Boundary terms in a cluster bound for the periodic Anderson model on the chain at n = 8/5

Spin-½ electrons move on an infinite one-dimensional lattice. Each site i also has a second orbital, labelled i′. The bonds are j–(j+1). Each site has two bonds.

  H = −Σ_bonds t T_ij + Σ_sites [U₂ d_i′ + ε′ n_i′ − v T_ii′],

with T_ij = Σ_σ (c†_iσ c_jσ + h.c.), n_i = n_i↑ + n_i↓ and d_i = n_i↑ n_i↓. Here t = 1, U₂ = 8, ε′ = −2 and v = 1. There are n = 8/5 electrons per site, and e is the ground-state energy per site.

Take 3 consecutive sites, numbered 1 to 3. Which equalities between the means of equivalent operators raise its lower bound on e most, once the weights of H's own terms are optimized?

Bounds are rounded outwards (lower ones down, upper ones up). Gaps and percentages come from the printed numbers.

Averaging a ground state over the lattice's symmetries keeps its energy and gives equivalent terms equal means. So if a cluster operator h has the same total coefficient, for each type of term, as one cell of H − μ Σ (n_i + n_i′), then e − 1.6μ = ⟨h⟩, which is at least the lowest level λ of h over all sectors of particle number and Sᶻ. Each bound has its own best μ, and a cluster's means refer to a mixture of the lowest states of h with the right density. The cluster has the bonds 12 23. Equal weights give
  h = −(1/3)(T_11′ + T_22′ + T_33′) − 0.5(T_12 + T_23) + (8/3)(d_1′ + d_2′ + d_3′) − (2/3)(n_1′ + n_2′ + n_3′) − μ[(1/3)(n_1 + n_1′ + n_2 + n_2′ + n_3 + n_3′)],
and e ≥ −3.6743 at μ ≈ −1.10. The largest sector has 400 states. Some of the means that should agree are (uncertified)
  n_1′ 0.842, n_2′ 0.901;
  T_11′ 0.884, T_22′ 0.576;
  n_1 0.659, n_2 0.898.
The optimized weights, at μ = −0.87, round to
  h = −0.26(T_11′ + T_33′)/2 − 0.74 T_22′ − (T_12 + T_23)/2 + 2.07(d_1′ + d_3′)/2 + 5.93 d_2′ − 0.3(n_1′ + n_3′)/2 − 0.83 n_2′ + 0.31(n_1 + n_3)/2 + 0.56 n_2.
With 0, 1, 2, … electrons the lowest levels are about 0.00, −1.22, −1.83, −2.03, −2.209, −2.205, −2.09, −1.85, −1.07, −0.17, 0.77, 2.26, 7.48. The proved minimum gives e ≥ −2.2089 − 0.87 × 1.6 = −3.6009. A separate certificate, not shown, has less rounded coefficients, and its own minimum over all particle numbers gives −3.5981.

Upper bounds come from trial states. Uncorrelated sites, filled at random so as to minimize just the on-site terms, have energy about −2.7431. A Hartree–Fock state in a quadrupled cell (local spins up to 0.43 per orbital, hardly any net spin) gives e ≤ −3.3786. Matrix-product states of bond dimension 16, 40 and 100 give e ≤ −3.4492, −3.4562 and −3.4576. A gap is the distance from a lower bound to −3.4576, relative to the energy −2.7431 + 3.4576 = 0.7145 gained over the uncorrelated sites.

If operators F and G are equivalent in the lattice, a multiple of F − G may be added to h, and the best one forces ⟨F⟩ = ⟨G⟩. Below, operators are averaged over the permutations generated by (1 3). We write S_i for the spin at i, X_ij = Σ_σ (c†_iσ c_jσ + h.c.) n_i,−σ, Y_ij = Σ_σ (c†_iσ c_jσ + h.c.)(n_i,−σ − n_j,−σ)², S_ij = ½ c†_i σ c_j + h.c. (σ being the Pauli matrices) and R_kij = c†_k↑ c†_k↓ (c_i↓ c_j↑ + c_j↓ c_i↑) + h.c. For the five types of operator whose means disagree most, among simple ones on up to three orbitals, imposing just the most violated relation gives
  S_2′·S_11′ − S_1′·S_22′, with mean 0.035: e ≥ −3.5954;
  T_1′2 − T_12′, with mean 0.034: e ≥ −3.5977;
  n_2′ T_1′2 − n_1′ T_12′, with mean 0.034: e ≥ −3.5976;
  S_1′·S_12 − S_2′·S_12, with mean 0.032: e ≥ −3.5965;
  R_211′ − R_122′, with mean 0.029: e ≥ −3.5971.
Each step below makes such trials and keeps the best, reoptimizing all coefficients.
step | F | G | ⟨F⟩, ⟨G⟩ before | both after | lower bound | its rise as a share of the starting gap
1 | S_2′·S_11′ | S_1′·S_22′ | 0.055, 0.020 | 0.027 | −3.5954 | 1.9%
2 | X_21′ | X_12′ | 0.046, 0.016 | 0.030 | −3.5938 | 1.1%
3 | S_1′·S_12 | S_2′·S_12 | −0.085, −0.112 | −0.100 | −3.5922 | 1.1%
4 | n_2′ T_1′2 | n_1′ T_12′ | 0.129, 0.077 | 0.099 | −3.5897 | 1.8%
5 | X_2′1 | X_1′2 | 0.091, 0.058 | 0.086 | −3.5861 | 2.6%
6 | n_2 S_1′·S_2′ | n_1 S_1′·S_2′ | 0.016, 0.003 | 0.014 | −3.5854 | 0.5%
7 | T_1′2 | T_12′ | 0.067, 0.058 | 0.060 | −3.5848 | 0.4%
8 | S_1·S_2′ | S_1′·S_2 | −0.004, −0.012 | −0.011 | −3.5842 | 0.4%
9 | X_21 | X_12 | 0.393, 0.385 | 0.391 | −3.5841 | 0.1%
10 | S_1·S_1′2 | S_2·S_12′ | −0.149, −0.154 | −0.153 | −3.5839 | 0.1%
11 | Y_22′ | Y_11′ | 0.416, 0.412 | 0.416 | −3.5839 | 0%

Optimizing the weights of H's terms imposes 4 relations and gives −3.5981. Whole families (on any orbitals, primed or not), with P_ij = c†_i↑ c†_i↓ c_j↓ c_j↑ + h.c., add to that:
family | more relations | lower bound | share of that gap closed
+ n_k S_i·S_j | 6 | −3.5919 | 4.4%
+ S_k·S_ij | 6 | −3.5930 | 3.6%
+ n_k T_ij | 6 | −3.5937 | 3.1%
+ d_k S_i·S_j | 6 | −3.5939 | 3.0%
+ X_ij | 6 | −3.5943 | 2.7%
+ R_kij | 6 | −3.5960 | 1.5%
+ P_ij | 2 | −3.5970 | 0.8%
+ d_k T_ij | 6 | −3.5974 | 0.5%
+ n_k n_i n_j | 2 | −3.5975 | 0.4%
+ n_i d_j | 6 | −3.5975 | 0.4%
+ S_i·S_j | 2 | −3.5976 | 0.4%
+ T_ij | 1 | −3.5977 | 0.3%
+ d_i d_j | 2 | −3.5977 | 0.3%
+ n_i n_j | 2 | −3.5979 | 0.1%
+ the families on up to two orbitals together | 24 | −3.5894 | 6.2%
+ the families on up to three orbitals together | 62 | −3.5836 | 10%
The first eight families' largest mismatches at the optimized weights are n_2 S_1′·S_2′ 0.012 against n_1 S_1′·S_2′ −0.013; S_2′·S_11′ 0.055 against S_1′·S_22′ 0.020; n_2′ T_1′2 0.138 against n_1′ T_12′ 0.104; d_2 S_1′·S_2′ 0.001 against d_1 S_1′·S_2′ −0.009; X_2′1 0.092 against X_1′2 0.067; R_211′ 0.032 against R_122′ 0.003; P_1′2 0.001 against P_12′ −0.003; d_2 T_12′ −0.067 against d_1 T_1′2 −0.071.
The families Y_ij and d_i, with three relations in all, gain next to nothing alone and have no row. The last row took 4 s from a warm start, and the eleven chosen relations reach 98% of its gain over their starting point.

The gap 0.1260 of the best bound splits among the terms of H by the difference of their uncertified means:
term | coefficient per site | mean in the bound | in the best trial state | part of the gap
d_i′ | 8 | 0.0080 | 0.0103 | 0.018
n_i′ | −2 | 0.8825 | 0.8463 | 0.072
T_ii′ | −1 | 0.7458 | 0.9070 | −0.161
T_ij | −1 | 1.1368 | 0.9402 | 0.197

Result: −3.5836 ≤ e ≤ −3.4576, a gap of 18%. The lower bound comes from adding the families on up to three orbitals together, by a separate certificate that is not shown. The best mean-field energy found, −3.3786, is too high by 0.0790 to 0.2050.